The spectral gap from a supersymmetric partner

(a) On the line let W = x³ − x² + x/2 and H₋ = −d²/dx² + W² − W′. Its gap Δ is the slowest relaxation rate of the diffusion dX = −2W(X)dt + √2·dB. Bound Δ.
(b) As in (a), with W = x³ − 3x²/2 + x/2.
(c) As in (a), with W = x³ − 2x² + x/2.

Bounds are rounded outwards (lower ones down, upper ones up). Percentages come from the rounded numbers as printed.

(a) With Q = d/dx + W, H₋ = Q†Q annihilates the normalizable exp(−∫W). QQ† has the same spectrum without that zero, so Δ is the lowest level of H = QQ† = −d²/dx² + V, with V = W² + W′. Here V = x⁶ − 2x⁵ + 2x⁴ − x³ + 13x²/4 − 2x + 1/2.

As H = H₋ + 2W′ and
  2W′ − 1/3 = 6x² − 4x + 2/3 = 6(x − 1/3)² ≥ 0
the Bakry–Émery bound is Δ ≥ 1/3 > 0.333.

For real w(x), integrating ‖ψ′ + wψ‖² by parts gives H = A†A + U, with A = d/dx + w and U = V + w′ − w². As A†A ≥ 0, Δ ≥ inf U, and a number lies under U if the difference can be written with no negative term.

With w = ax, U = x⁶ − 2x⁵ + 2x⁴ − x³ + (13/4 − a²)x² − 2x + a + 1/2, and inf U is largest near a = 1.24. For w = x,
  w′ = 1 and w² = x²
  U = x⁶ − 2x⁵ + 2x⁴ − x³ + 9x²/4 − 2x + 3/2
  U − 1 = x⁶ − 2x⁵ + 2x⁴ − x³ + 9x²/4 − 2x + 1/2 = x⁴(x − 1)² + (x − 1/2)²(x² + 2) ≥ 0
so Δ ≥ 1.

With w = bx + a, U = x⁶ − 2x⁵ + 2x⁴ − x³ + (13/4 − b²)x² − (2ab + 2)x − a² + b + 1/2, and inf U is largest near a = −0.595 and b = 1.85. For w = 11x/6 − 7/12,
  w′ = 11/6 and w² = 121x²/36 − 77x/36 + 49/144
  U = x⁶ − 2x⁵ + 2x⁴ − x³ − x²/9 + 5x/36 + 287/144
  U − 77/40 = x⁴(x − 1)² + (x² − x/2 − 1/5)² + (7/180)(x − 11/14)² + 17/4200 ≥ 0
so Δ ≥ 77/40 = 1.925.

No orthogonality is needed for an upper bound on the partner. Take ψ = φ = e^(−9(x − 1/3)²/8), so that ψ′/φ = 3/4 − 9x/4. Averaging over the normalized φ², x is Gaussian with mean 1/3 and variance 2/9, so ⟨x⟩ = 1/3, ⟨x²⟩ = 1/3, ⟨x³⟩ = 7/27, ⟨x⁴⟩ = 25/81, ⟨x⁵⟩ = 1/3 and ⟨x⁶⟩ = 331/729. Then
  kinetic = ⟨81x²/16 − 27x/8 + 9/16⟩ = 27/16 − 9/8 + 9/16 = 9/8
  potential = ⟨x⁶ − 2x⁵ + 2x⁴ − x³ + 13x²/4 − 2x + 1/2⟩ = 331/729 − 2/3 + 50/81 − 7/27 + 13/12 − 2/3 + 1/2 = 3097/2916
and Δ ≤ 9/8 + 3097/2916 = 12755/5832 < 2.188.

So 1.925 ≤ Δ ≤ 2.188, a gap of 12% of Δ itself. Numerically (uncertified) Δ ≈ 2.1625. On the same scale the lower bounds 0.333, 1.000 and 1.925 miss it by 85%, 54% and 11%, and the upper by 1.2%.

(b) Here V = x⁶ − 3x⁵ + 13x⁴/4 − 3x³/2 + 13x²/4 − 3x + 1/2.

The Bakry–Émery bound Δ ≥ inf 2W′ says nothing, as 2W′ = 6x² − 6x + 1 gets down to about −0.50.

With w = ax², U = x⁶ − 3x⁵ + (13/4 − a²)x⁴ − 3x³/2 + 13x²/4 + (2a − 3)x + 1/2, and inf U is largest near a = 1.05. For w = x²,
  w′ = 2x and w² = x⁴
  U = x⁶ − 3x⁵ + 9x⁴/4 − 3x³/2 + 13x²/4 − x + 1/2
  U − 5/12 = (x − 1/6)²[(x² − 4x/3 − 1/2)² + (5/9)(x − 25/12)² + 1405/6912] + (49/2304)(x − 53/126)² ≥ 0
so Δ ≥ 5/12 > 0.416.

With w = bx + a, U = x⁶ − 3x⁵ + 13x⁴/4 − 3x³/2 + (13/4 − b²)x² − (2ab + 3)x − a² + b + 1/2, and inf U is largest near a = −0.869 and b = 1.74. For w = 43x/25 − 43/50,
  w′ = 43/25 and w² = 1849x²/625 − 1849x/625 + 1849/2500
  U = x⁶ − 3x⁵ + 13x⁴/4 − 3x³/2 + 729x²/2500 − 26x/625 + 3701/2500
  U − 22/15 = (x − 1/2)²[x²(x − 1)² + 26/625] + 1/300 ≥ 0
so Δ ≥ 22/15 > 1.466.

With w = sx³ + kx² + bx + a, U = (1 − s²)x⁶ − (2ks + 3)x⁵ + (−2bs − k² + 13/4)x⁴ − (2as + 2bk + 3/2)x³ + (−2ak − b² + 3s + 13/4)x² + (−2ab + 2k − 3)x − a² + b + 1/2, and inf U is largest near a = −0.938, b = 2.00, k = −0.375 and s = 0.250. For w = x³/4 − 3x²/8 + 2x − 15/16,
  w′ = 3x²/4 − 3x/4 + 2 and w² = x⁶/16 − 3x⁵/16 + 73x⁴/64 − 63x³/32 + 301x²/64 − 15x/4 + 225/256
  U = 15x⁶/16 − 45x⁵/16 + 135x⁴/64 + 15x³/32 − 45x²/64 + 415/256
  U − 25/16 = (15/16)(x − 1/2)²(x² − x − 1/2)² ≥ 0
so Δ ≥ 25/16 > 1.562.

Take ψ = φ = e^(−(x − 1/2)²), so that ψ′/φ = 1 − 2x. Averaging over the normalized φ², x is Gaussian with mean 1/2 and variance 1/4, so ⟨x⟩ = 1/2, ⟨x²⟩ = 1/2, ⟨x³⟩ = 1/2, ⟨x⁴⟩ = 5/8, ⟨x⁵⟩ = 13/16 and ⟨x⁶⟩ = 19/16. Then
  kinetic = ⟨4x² − 4x + 1⟩ = 2 − 2 + 1 = 1
  potential = ⟨x⁶ − 3x⁵ + 13x⁴/4 − 3x³/2 + 13x²/4 − 3x + 1/2⟩ = 19/16 − 39/16 + 65/32 − 3/4 + 13/8 − 3/2 + 1/2 = 21/32
and Δ ≤ 1 + 21/32 = 53/32 < 1.657.

So 1.562 ≤ Δ ≤ 1.657, a gap of 5.8% of Δ itself. Numerically (uncertified) Δ ≈ 1.6246. On the same scale the lower bounds 0.416, 1.466 and 1.562 miss it by 74%, 9.8% and 3.9%, and the upper by 2.0%.

(c) Here V = x⁶ − 4x⁵ + 5x⁴ − 2x³ + 13x²/4 − 4x + 1/2.

The Bakry–Émery bound Δ ≥ inf 2W′ says nothing, as 2W′ = 6x² − 8x + 1 gets down to about −1.7.

With w = bx + a, U = x⁶ − 4x⁵ + 5x⁴ − 2x³ + (13/4 − b²)x² − (2ab + 4)x − a² + b + 1/2, and inf U is largest near a = −1.14 and b = 1.72. For w = 17x/10 − 17/15,
  w′ = 17/10 and w² = 289x²/100 − 289x/75 + 289/225
  U = x⁶ − 4x⁵ + 5x⁴ − 2x³ + 9x²/25 − 11x/75 + 206/225
  U − 13/15 = (11/100)(x − 2/3)² + x²(x² − 2x + 1/2)² ≥ 0
so Δ ≥ 13/15 > 0.866.

Take ψ = φ = e^(−(x − 2/3)²), so that ψ′/φ = 4/3 − 2x. Averaging over the normalized φ², x is Gaussian with mean 2/3 and variance 1/4, so ⟨x⟩ = 2/3, ⟨x²⟩ = 25/36, ⟨x³⟩ = 43/54, ⟨x⁴⟩ = 1363/1296, ⟨x⁵⟩ = 2911/1944 and ⟨x⁶⟩ = 107911/46656. Then
  kinetic = ⟨4x² − 16x/3 + 16/9⟩ = 25/9 − 32/9 + 16/9 = 1
  potential = ⟨x⁶ − 4x⁵ + 5x⁴ − 2x³ + 13x²/4 − 4x + 1/2⟩ = 107911/46656 − 2911/486 + 6815/1296 − 43/27 + 325/144 − 8/3 + 1/2 = 3703/46656
and Δ ≤ 1 + 3703/46656 = 50359/46656 < 1.080.

So 0.866 ≤ Δ ≤ 1.080, a gap of 20% of Δ itself. Numerically (uncertified) Δ ≈ 1.0625. On the same scale the lower bound misses it by 18%, and the upper by 1.6%.